Bazley's bounds for two particles in a three-dimensional trap, with Lorentzian repulsion

Two particles in ℝ³ have H = ½(p₁² + p₂² + r₁² + r₂²) + V in oscillator units, with V = 2/(0.25 + r²) at distance r. E is the lowest level with relative angular momentum 2 (as for bosons) and an unexcited centre of mass.

Bounds are rounded outwards (lower ones down, upper ones up). Gaps and other percentages come from the printed numbers.

Write the state as f(r) times the free r² exp(−r²/4). On f, H = 5 + K + V, and means ⟨…⟩ have the weight r⁶ exp(−r²/2). Here Krᵏ = k rᵏ − k(k + 5) rᵏ⁻², so Kr² = −14 + 2r² and Kr⁴ = −36r² + 4r⁴. ⟨Krᵏ⟩ = 0 gives ⟨r²⟩ = 7, ⟨r⁴⟩ = 63, ⟨r⁶⟩ = 693, ⟨r⁸⟩ = 9009 and ⟨r¹⁰⟩ = 135135.

K has eigenfunctions f₀ = 1, f₁ = 1 − (1/7)r² and f₂ = 1 − (2/7)r² + (1/63)r⁴, at 0, 2 and 4, and ⟨f₁²⟩ = ⟨1 − (2/7)r² + (1/49)r⁴⟩ = 1 − 2 + 9/7 = 2/7 and ⟨f₂²⟩ = ⟨1 − (4/7)r² + (50/441)r⁴ − (4/441)r⁶ + (1/3969)r⁸⟩ = 1 − 4 + 50/7 − 44/7 + 143/63 = 8/63. If P projects on the first n, Schwarz's inequality gives Bazley's V ≥ P(PV⁻¹P)⁻¹P. K plus this smaller operator is an n × n matrix with all other levels untouched, so its levels are lower bounds. V⁻¹ = (0.25 + r²)/2 needs
⟨f₀|0.25 + r²|f₀⟩ = ⟨1/4 + r²⟩ = 1/4 + 7 = 29/4
⟨f₀|0.25 + r²|f₁⟩ = ⟨1/4 + (27/28)r² − (1/7)r⁴⟩ = 1/4 + 27/4 − 9 = −2
⟨f₁|0.25 + r²|f₁⟩ = ⟨1/4 + (13/14)r² − (55/196)r⁴ + (1/49)r⁶⟩ = 1/4 + 13/2 − 495/28 + 99/7 = 45/14
⟨f₀|0.25 + r²|f₂⟩ = ⟨1/4 + (13/14)r² − (71/252)r⁴ + (1/63)r⁶⟩ = 1/4 + 13/2 − 71/4 + 11 = 0
⟨f₁|0.25 + r²|f₂⟩ = ⟨1/4 + (25/28)r² − (731/1764)r⁴ + (11/196)r⁶ − (1/441)r⁸⟩ = 1/4 + 25/4 − 731/28 + 1089/28 − 143/7 = −8/7
⟨f₂|0.25 + r²|f₂⟩ = ⟨1/4 + (6/7)r² − (479/882)r⁴ + (1/9)r⁶ − (143/15876)r⁸ + (1/3969)r¹⁰⟩ = 122/63.
Normalized, V⁻¹ ≈ [[3.625, −1.871, 0], [−1.871, 5.625, −3.000], [0, −3.000, 7.625]], which is inverted before rounding.
n = 1 gives the level 2/(29/4) ≈ 0.276 < 2, so E − 5 ≥ 0.275.
For n = 2, inverting and adding K gives [[0.33302, 0.11076], [0.11076, 2.21462]], with lowest eigenvalue 1.27382 − √(0.9408² + 0.11076²) ≈ 0.327 < 4, so E − 5 ≥ 0.326.
For n = 3, inverting and adding K gives [[0.352, 0.148, 0.058], [0.148, 2.287, 0.113], [0.058, 0.113, 4.176]], with lowest eigenvalue 0.340 < 6, so E − 5 ≥ 0.340.

Rayleigh–Ritz in the same functions gives upper bounds. Here are the bounds on E − 5, with gaps relative to V's shift of this level, about 0.351.
n | lower | upper | gap
1 | 0.275 | 0.372 | 28%
2 | 0.326 | 0.355 | 8.3%
4 | 0.3456 | 0.3515 | 1.7%
8 | 0.35021 | 0.35104 | 0.24%
16 | 0.350919 | 0.350996 | 0.022%
32 | 0.3509886 | 0.3509927 | 0.0012%
The last step divides the gap by 0.022/0.0012 ≈ 18, and 96% of the rest is the lower bound's, measured from the middle of the final enclosure. Inner projections and Rayleigh–Ritz on 12 powers of r, odd ones included (70 ms), give 0.350992516 ≤ E − 5 ≤ 0.350992544. Altogether 5.350992516 ≤ E ≤ 5.350992544.